Temple's bound with a proved gap for a C₈H₈ non-Kekulé diradical with one triangle in the Hubbard model

The molecule is C₈H₈, with the SMILES [CH2]C(=C)C=C1C=C1[CH2]. Its eight carbons, numbered in that order, have one π orbital each, and the eight bonds are 1–2–3, 4–5–6–7–8, 2–4 and 5–7. The Hamiltonian is H = −t Σ hᵢⱼ + U Σ nᵢ↑nᵢ↓, where hᵢⱼ = Σσ (c†ᵢσ cⱼσ + h.c.) hops along a bond. Here t = 1 and U = 0.75, so energies are in units of t.

With eight π electrons and total spin 1, this finite lattice model has 2,352 multiplets, with energies E₀ ≤ E₁ ≤ …. We bound E₀ from both sides, using only products of the Hamiltonian with vectors.

Bounds are rounded outwards: lower ones (including Temple's ρ) down, and upper ones (the mean energies) up. Differences and percentages come from the printed numbers.

Temple's inequality says that a state with mean energy m and variance σ² gives E₀ ≥ m − σ²/(ρ − m), provided that m < ρ ≤ E₁. It follows from ⟨(H − E₀)(H − ρ)⟩ ≥ 0. A Ritz value for E₁ is an upper bound, so it can't serve as ρ. But the repulsion is positive, so no level Eⱼ falls as U grows, and at U = 0 all are known. The Hückel levels are −2.358, −1.693, −0.527, 0 (twice), 1.163, 1.471 and 1.945. Listing their occupations from the lowest up, the free triplets begin:

level | occupations | energy
E₀ | 22211 | −9.156
E₁–E₂ | 22121, 22112 | −8.629
E₃–E₄ | 222101, 222011 | −7.993
E₅–E₆ | 2221001, 2220101 | −7.685
E₇–E₁₁ | 221201, 221111, 221021 | −7.466

The free E₁ gives ρ = −8.629, but at U = 0.75 the best trial state has m = −7.8787923, which is above it. So start from E₇ ≥ −7.467 and raise U in steps, with the start and the steps planned from the numerical low spectrum up to the final U. Eⱼ ≥ x means that at most j levels lie below x, so finding i of them in a window under x leaves at most j − i below the window, there and at all larger U. Residuals verify each value to 10⁻⁴ (0.02 s in all, without the planning).

U | known | eigenvalues found below that | conclusion
0.1 | E₇ ≥ −7.467 | −7.4869, −7.5002 | E₅ ≥ −7.501
0.25 | E₅ ≥ −7.501 | −7.5209, −7.5547 | E₃ ≥ −7.555
0.55 | E₃ ≥ −7.555 | −7.6031, −7.6693 | E₁ ≥ −7.670

So ρ = −7.670 is valid at U = 0.75, whereas such a chain from E₃ or E₅ is estimated to end near −8.10 or −7.84. The trial states are Lanczos vectors grown from the free ground triplet, which has Σ⟨nᵢ↑nᵢ↓⟩ = 2×0.181 + 0.247 + 0.295 + 0.203 + 0.141 + 0.206 + 0.352 = 1.806, and so m ≈ −9.156 + 0.75×1.806. The tridiagonal matrix begins with −7.80, −2.61, −2.28, 0.66, 1.12 on its diagonal and 0.58, 2.09, 2.55, 4.23 beside it. Lehmann's bound is Temple's for the vector of the same Krylov space that makes it highest. Widths are shares of the 0.0771 that m gains in all.

Lanczos steps | m ≥ E₀ | σ² | ρ − m | Temple | width | Lehmann | width
0 | −7.8017 | 0.331 | 0.1317 | −10.32 | 3266% | −10.32 | 3266%
1 | −7.864 | 0.0518 | 0.194 | −8.14 | 358% | −8.10 | 306%
2 | −7.875 | 0.0148 | 0.205 | −7.948 | 95% | −7.930 | 71%
3 | −7.8776 | 0.00511 | 0.2076 | −7.903 | 33% | −7.895 | 23%
4 | −7.878439 | 0.00164 | 0.208439 | −7.8864 | 10% | −7.8837 | 6.8%
6 | −7.87874 | 0.000217 | 0.20874 | −7.8798 | 1.4% | −7.87940 | 0.86%
8 | −7.878785 | 0.000034 | 0.208785 | −7.87895 | 0.21% | −7.878880 | 0.12%
10 | −7.8787923 | 0.0000060 | 0.2087923 | −7.878822 | 0.039% | −7.878809 | 0.022%

Taking E₀ ≈ −7.8787923, after one step the upper bound is off by 0.015 and Temple's by 0.26. The inequality allows the admixed states to sit at ρ, 0.209 above E₀, while their typical excitation energy σ²/(m − E₀) is 0.0518/0.015 ≈ 3.5. The numerical E₁ ≈ −7.342 in place of ρ would narrow Temple's last bracket by a factor of 2.57. Temple's last bound is −7.878822, and Lehmann's best gives −7.878809 ≤ E₀ ≤ −7.8787923. This triplet is nondegenerate, with the next at least 0.2087923 higher.